Closed-form bounds for a C₂₃H₁₇ radical with four hexagons in the Hubbard model

The molecule is C₂₃H₁₇, with the SMILES C=Cc1cccc(C=Cc2cc3c4c(cccc4c2)C=C[CH]3)c1. Its 23 carbons, numbered in that order, have one π orbital each, and the 26 bonds are 1–2–…–19, 20–21–22, 3–23, 7–23, 10–19, 12–22, 13–18 and 14–20. The Hamiltonian is H = −t Σ hᵢⱼ + U Σ nᵢ↑nᵢ↓, where hᵢⱼ = Σσ (c†ᵢσ cⱼσ + h.c.) hops along a bond. Here t = 1 and U = 3, so energies are in units of t.

We bracket E₀, the lowest energy of this finite lattice model with 23 π electrons, from the bond graph and its spectrum. Working figures are rounded, while bounds come from interval arithmetic.

Bounds are rounded outwards (lower ones down, upper ones up), and working figures to the nearest. Gaps and percentages come from the printed bounds.

The graph is bipartite, with the 12 atoms 1, 3, 5, 7, 9, 11, 13, 15, 17, 19, 20 and 22 on one sublattice and 11 on the other, so by Lieb's theorem the ground state has spin 1/2. Its adjacency matrix A has one zero eigenvalue, and the others are ±x, where y = x² solves y¹¹ − 26y¹⁰ + 289y⁹ − … − 216 = 0. So x = 2.4745, 2.2319, 1.9153, 1.7321, 1.5914, 1.3143, 1.1172, 1 (twice), 0.6831 and 0.5026. Dropping the repulsion gives E₀ ≥ −2Σx ≥ −31.125.

At half filling the repulsion equals 1.5Σ(nᵢ − 1)². Give each atom all of its repulsion and half of each hop. Its d neighbours act as one orbital with hopping √d/2, so that star's lowest energy is 0.75 − √(0.5625 + d). With one of degree 1, 15 of degree 2 and seven of degree 3, E₀ ≥ −0.5000 − 15×0.8508 − 7×1.1375 = −21.2245.

Langer and Mattis's bound splits H − 17.25 by spin, into two copies of Tσ + 0.75Σsᵢ(nᵢσ − ½), where Tσ is one spin's hopping and sᵢ = 2nᵢ,−σ − 1 = ±1 is conserved. With s the diagonal matrix of those signs, each is at least −½tr√(A² + 0.5625 − 0.75(As + sA)). Changing sign on one sublattice reverses only the last term, so by concavity it can be dropped:
E₀ ≥ 17.25 − tr√(A² + 0.5625) ≈ 17.25 − 2(2.5857 + 2.3545 + 2.0569 + 1.8875 + 1.7593 + 1.5132 + 1.3456 + 2×1.2500 + 1.0145 + 0.9028) − 0.75 = −19.3400, and the certified bound is E₀ ≥ −19.340.

Counting closed walks avoids the eigenvalues. From tr A² = 52, Jensen's inequality gives E₀ ≥ 17.25 − 23√(52/23 + 0.5625) ≥ −21.397. The graph has 26 bonds, 36 two-bond paths, 49 three-bond paths, seven three-armed stars and four 6-cycles, so tr A⁴ = 2×26 + 4×36 = 196 and tr A⁶ = 2×26 + 12×36 + 6×49 + 12×7 + 12×4 = 910. The Gauss rule with these moments of y = x² has nodes at the roots of 902y² − 5369y + 4452, 0.9958 and 4.9565, with weights 15.6537 and 7.3463. It can only overestimate √(y + 0.5625), whose fourth derivative is negative, so E₀ ≥ −19.550, which recovers 90% of the 2.057 that Jensen lost.

For upper bounds, let the two spins fill the negative levels of −A with opposite staggered potentials ±Δ. At Δ = 0.9, with ω = √(x² + Δ²), each eigenvalue ±x contributes −x²/ω to the hopping energy and Δ/ω to the total staggered moment.

x | eigenvalues | ω | x²/ω | Δ/ω
2.4745 | 2 | 2.6331 | 2.3255 | 0.3418
2.2319 | 2 | 2.4065 | 2.0700 | 0.3740
1.9153 | 2 | 2.1162 | 1.7335 | 0.4253
1.7321 | 2 | 1.9520 | 1.5370 | 0.4611
1.5914 | 2 | 1.8283 | 1.3852 | 0.4923
1.3143 | 2 | 1.5929 | 1.0844 | 0.5650
1.1172 | 2 | 1.4346 | 0.8700 | 0.6274
1.0000 | 4 | 1.3454 | 0.7433 | 0.6689
0.6831 | 2 | 1.1299 | 0.4130 | 0.7965
0.5026 | 2 | 1.0308 | 0.2451 | 0.8731
0.0000 | 1 | 0.9000 | 0.0000 | 1.0000

The hopping energy is −26.3006, and the moment per atom is m = 0.59081. Each atom's double occupancy is (1 − mᵢ²)/4, and uneven moments only lower the total, so this spin-density wave's repulsion is at most 17.25(1 − m²) ≈ 11.2288, and E₀ ≤ −15.071. A self-consistent unrestricted determinant reaches −15.147, with |n↑ − n↓| = 0.77 (1), 0.64 (8, 9), 0.63 (11, 19), 0.62 (2, 23), 0.60 (4, 6, 15, 17, 20, 22), 0.57 (5, 16, 21), 0.48 (3, 7, 10), 0.47 (13) and 0.46 (12, 14, 18) on the atoms in brackets.

A product of singlets puts the six-electron ground state on the hexagons {3, 4, 5, 6, 7, 23} and {10, 11, 12, 13, 18, 19} (at most −4.4333 each) and the two-electron one on 1–2, 8–9, 14–20, 16–17 and 21–22 (1.5 − √6.25 = −1.0000 each), and leaves one electron on atom 15. The other nine bonds average to zero, so E₀ ≤ −13.866.

With the unrestricted determinant, −19.340 ≤ E₀ ≤ −15.147, a gap of 28% of that state's binding energy from separate atoms. Redoing the closed-form constructions at other U gives:

U | E₀ ≥ | ≤ spin-density wave | ≤ product of singlets | gap to the best of these
0.5 | −28.526 | −28.254 | −23.378 | 0.96%
1 | −26.217 | −25.392 | −21.009 | 3.2%
2 | −22.368 | −19.747 | −16.999 | 13%
4 | −16.929 | −11.950 | −11.479 | 42%
8 | −10.963 | −6.353 | −6.456 | 70%
16 | −6.164 | −3.230 | −3.351 | 84%